A self-gravitating Bose mixture of 3 + 8 particles with masses 1 and 3

In the 3D continuum (ħ = 1), 3 bosons A of mass 1 and 8 bosons B of mass 3 attract through −g/r, with g = 1 for AA, 9 for BB and 3 for AB. Bound the lowest energy E at zero total momentum.

Final and intermediate bounds are rounded outwards (lower ones down, upper ones up). Gaps come from the printed bounds.

1. Sharing the kinetic energy. Give like pairs k = (pᵢ − pⱼ)/2, and unlike ones, with i in A, k = xpᵢ − ypⱼ, where x + y = 1. Each k is conjugate to its pair's separation, so if the kinetic energy is Σ ak², H is a sum of hydrogen atoms, each at least −g²/(4a). Let S and S′ be each species' sum of p², and ±Q its total momentum. Then Σ k² is (3S − Q²)/4 over AA, (8S′ − Q²)/4 over BB, and 8x²S + 3y²S′ + 2xyQ² over AB. Matching the kinetic energy fixes the three a. The best x below comes from a scan.
x = 1/2: (98/363)(3S − Q²)/4 + (10/363)(8S′ − Q²)/4 + (18/121)(2S + 3S′/4 + Q²/2) = S/2 + S′/6,
so E ≥ −(3·1²/(98/363) + 28·9²/(10/363) + 24·3²/(18/121))/4 ≥ −20948.
x = 3/4: (2/27)(3S − Q²)/4 + (2/27)(8S′ − Q²)/4 + (8/81)(9S/2 + 3S′/16 + 3Q²/8) = S/2 + S′/6,
so E ≥ −(3·1²/(2/27) + 28·9²/(2/27) + 24·3²/(8/81))/4 = −65691/8 ≥ −8212.
x = 5/6: (98/5547)(3S − Q²)/4 + (442/5547)(8S′ − Q²)/4 + (162/1849)(50S/9 + S′/12 + 5Q²/18) = S/2 + S′/6,
so E ≥ −(3·1²/(98/5547) + 28·9²/(442/5547) + 24·3²/(162/1849))/4 ≥ −7775.

2. Local energy. For ψ > 0, E is at least the least Hψ/ψ (Barta). Take a product of e^(−cr) over pairs, with c = μg and μ the reduced mass. Every 1/r cancels, each pair leaves −c²/(2μ), and each angle leaves −w cos θ, with w the product of the corner's two c over its mass. Maximize each triangle's three angles together. With unit vectors eᵢ along the opposite sides, taken round the triangle, Σ wᵢ cos θᵢ = w₁w₂w₃(Σ 1/wᵢ² − |Σ eᵢ/wᵢ|²)/2. Drop the square, unless one 1/w outweighs the other two: then the maximum is on a line, the two larger w less the smallest. Here c = 1/2 for AA, 27/2 for BB and 9/4 for AB, and the pairs leave −3·(1/4) − 28·(243/4) − 24·(27/8) = −7131/4.
One triangle AAA: w = 1/4, 1/4, 1/4 give at most 3·(1/4)/2 = 0.375
24 triangles AAB: w = 9/8, 9/8, 27/16 give at most ((27/16)·(9/8)/(9/8) + (27/16)·(9/8)/(9/8) + (9/8)·(9/8)/(27/16))/2 ≤ 2.063
84 triangles ABB: w = 81/16, 81/8, 81/8 give at most 81/8 + 81/8 − 81/16 ≤ 15.19
56 triangles BBB: w = 243/4, 243/4, 243/4 give at most 3·(243/4)/2 ≤ 91.13
So E ≥ −7131/4 − 0.375 − 24·2.063 − 84·15.19 − 56·91.13 ≥ −8212.

3. Product states. Any state bounds E from above, by −V²/(4T) after the best dilation, where V is its attraction and T its kinetic energy less the centre of mass's. N particles of mass m add N(1/m − 1/27)⟨p²⟩/2 to T. Clouds from e^(−ar) and e^(−br) have ⟨1/r₁₂⟩ = ab(a² + 3ab + b²)/(a + b)³, which is 5a/8 at a = b. For e^(−ar²/2) and e^(−br²/2) it's 2√(ab/(π(a + b))). T is 13/9 of an A's ⟨p²⟩ plus 32/27 of a B's.
With A in e^(−2r) and B in e^(−7r), T = (13/9)·4 + (32/27)·49 = 1724/27 and V = 3·5·2/8 + 252·5·7/8 + 72·2·7·(2² + 3·2·7 + 7²)/9³ ≥ 1237.6. So E ≤ −1237.6²/(4·(1724/27)) ≤ −5996.
With A in e^(−r²/2) and B in e^(−11r²/2), T = 1.5·(13/9 + (32/27)·11) = 391/18 and V = (2/√π)(3·√(1/2) + 252·√(11/2) + 72·√(11/12)) ≥ 747.04. So E ≤ −747.04²/(4·(391/18)) ≤ −6422.

Result: −7775 ≤ E ≤ −6422. Relative to the trial state's total binding, 6422, the gaps are 226% (shared kinetic energy at x = 1/2), 27.9% (shared kinetic energy at x = 3/4), 21.1% (shared kinetic energy at x = 5/6) and 27.9% (local energy).

Second case. 3 bosons A of mass 1 and 8 bosons B of mass 3 attract through −g/r, with g = 1 for AA, 1 for BB and 1 for AB.

1. Sharing the kinetic energy.
x = 1/2: (98/363)(3S − Q²)/4 + (10/363)(8S′ − Q²)/4 + (18/121)(2S + 3S′/4 + Q²/2) = S/2 + S′/6,
so E ≥ −(3·1²/(98/363) + 28·1²/(10/363) + 24·1²/(18/121))/4 ≥ −297.3.
x = 3/4: (2/27)(3S − Q²)/4 + (2/27)(8S′ − Q²)/4 + (8/81)(9S/2 + 3S′/16 + 3Q²/8) = S/2 + S′/6,
so E ≥ −(3·1²/(2/27) + 28·1²/(2/27) + 24·1²/(8/81))/4 = −1323/8 ≥ −165.4.
x = 0.7: (1394/12675)(3S − Q²)/4 + (874/12675)(8S′ − Q²)/4 + (18/169)(3.92S + 0.27S′ + 0.42Q²) = S/2 + S′/6,
so E ≥ −(3·1²/(1394/12675) + 28·1²/(874/12675) + 24·1²/(18/169))/4 ≥ −164.7.

2. Local energy. Here c = 1/2 for AA, 3/2 for BB and 3/4 for AB, and the pairs leave −3·(1/4) − 28·(3/4) − 24·(3/8) = −123/4.
One triangle AAA: w = 1/4, 1/4, 1/4 give at most 3·(1/4)/2 = 0.375
24 triangles AAB: w = 3/8, 3/8, 3/16 give at most 3/8 + 3/8 − 3/16 = 0.5625
84 triangles ABB: w = 9/16, 3/8, 3/8 give at most ((9/16)·(3/8)/(3/8) + (9/16)·(3/8)/(3/8) + (3/8)·(3/8)/(9/16))/2 = 0.6875
56 triangles BBB: w = 3/4, 3/4, 3/4 give at most 3·(3/4)/2 = 1.125
So E ≥ −123/4 − 0.375 − 24·0.5625 − 84·0.6875 − 56·1.125 = −1323/8 ≥ −165.4.

3. Product states. T is 13/9 of an A's ⟨p²⟩ plus 32/27 of a B's.
With A in e^(−4r) and B in e^(−7r), T = (13/9)·16 + (32/27)·49 = 2192/27 and V = 3·5·4/8 + 28·5·7/8 + 24·4·7·(4² + 3·4·7 + 7²)/11³ ≥ 205.22. So E ≤ −205.22²/(4·(2192/27)) ≤ −129.6.
With A in e^(−3r²/2) and B in e^(−4r²), T = 1.5·((13/9)·3 + (32/27)·8) = 373/18 and V = (2/√π)(3·√(3/2) + 28·√4 + 24·√(24/11)) ≥ 107.33. So E ≤ −107.33²/(4·(373/18)) ≤ −138.9.

Result: −164.7 ≤ E ≤ −138.9. Relative to the trial state's total binding, 138.9, the gaps are 114% (shared kinetic energy at x = 1/2), 19.1% (shared kinetic energy at x = 3/4), 18.6% (shared kinetic energy at x = 0.7) and 19.1% (local energy). Alone, each species' energy is at least −N²(N − 1)mg²/16 (Hall–Post), or −9/8 − 84 in all, so mixing gains at least 53.7.

Third case. 3 bosons A of mass 1 and 8 bosons B of mass 3 attract through −g/r, with g = 1 for AA, 2 for BB and 3 for AB.

1. Sharing the kinetic energy.
x = 1/2: (98/363)(3S − Q²)/4 + (10/363)(8S′ − Q²)/4 + (18/121)(2S + 3S′/4 + Q²/2) = S/2 + S′/6,
so E ≥ −(3·1²/(98/363) + 28·2²/(10/363) + 24·3²/(18/121))/4 ≥ −1383.
x = 3/4: (2/27)(3S − Q²)/4 + (2/27)(8S′ − Q²)/4 + (8/81)(9S/2 + 3S′/16 + 3Q²/8) = S/2 + S′/6,
so E ≥ −(3·1²/(2/27) + 28·2²/(2/27) + 24·3²/(8/81))/4 = −7479/8 ≥ −935.
x = 2/3: (146/1083)(3S − Q²)/4 + (70/1083)(8S′ − Q²)/4 + (81/722)(32S/9 + S′/3 + 4Q²/9) = S/2 + S′/6,
so E ≥ −(3·1²/(146/1083) + 28·2²/(70/1083) + 24·3²/(81/722))/4 ≥ −921.

2. Local energy. Here c = 1/2 for AA, 3 for BB and 9/4 for AB, and the pairs leave −3·(1/4) − 28·3 − 24·(27/8) = −663/4.
One triangle AAA: w = 1/4, 1/4, 1/4 give at most 3·(1/4)/2 = 0.375
24 triangles AAB: w = 9/8, 9/8, 27/16 give at most ((27/16)·(9/8)/(9/8) + (27/16)·(9/8)/(9/8) + (9/8)·(9/8)/(27/16))/2 ≤ 2.063
84 triangles ABB: w = 81/16, 9/4, 9/4 give at most ((81/16)·(9/4)/(9/4) + (81/16)·(9/4)/(9/4) + (9/4)·(9/4)/(81/16))/2 ≤ 5.563
56 triangles BBB: w = 3, 3, 3 give at most 3·3/2 = 4.5
So E ≥ −663/4 − 0.375 − 24·2.063 − 84·5.563 − 56·4.5 ≥ −935.

3. Product states. T is 13/9 of an A's ⟨p²⟩ plus 32/27 of a B's.
With A in e^(−7r) and B in e^(−11r), T = (13/9)·49 + (32/27)·121 = 5783/27 and V = 3·5·7/8 + 56·5·11/8 + 72·7·11·(7² + 3·7·11 + 11²)/18³ ≥ 779.32. So E ≤ −779.32²/(4·(5783/27)) ≤ −708.
With A in e^(−5r²/2) and B in e^(−11r²/2), T = 1.5·((13/9)·5 + (32/27)·11) = 547/18 and V = (2/√π)(3·√(5/2) + 56·√(11/2) + 72·√(55/16)) ≥ 304.17. So E ≤ −304.17²/(4·(547/18)) ≤ −761.

Result: −921 ≤ E ≤ −761. Relative to the trial state's total binding, 761, the gaps are 81.7% (shared kinetic energy at x = 1/2), 22.9% (shared kinetic energy at x = 3/4), 21.0% (shared kinetic energy at x = 2/3) and 22.9% (local energy). Alone, each species' energy is at least −N²(N − 1)mg²/16 (Hall–Post), or −9/8 − 336 in all, so mixing gains at least 423.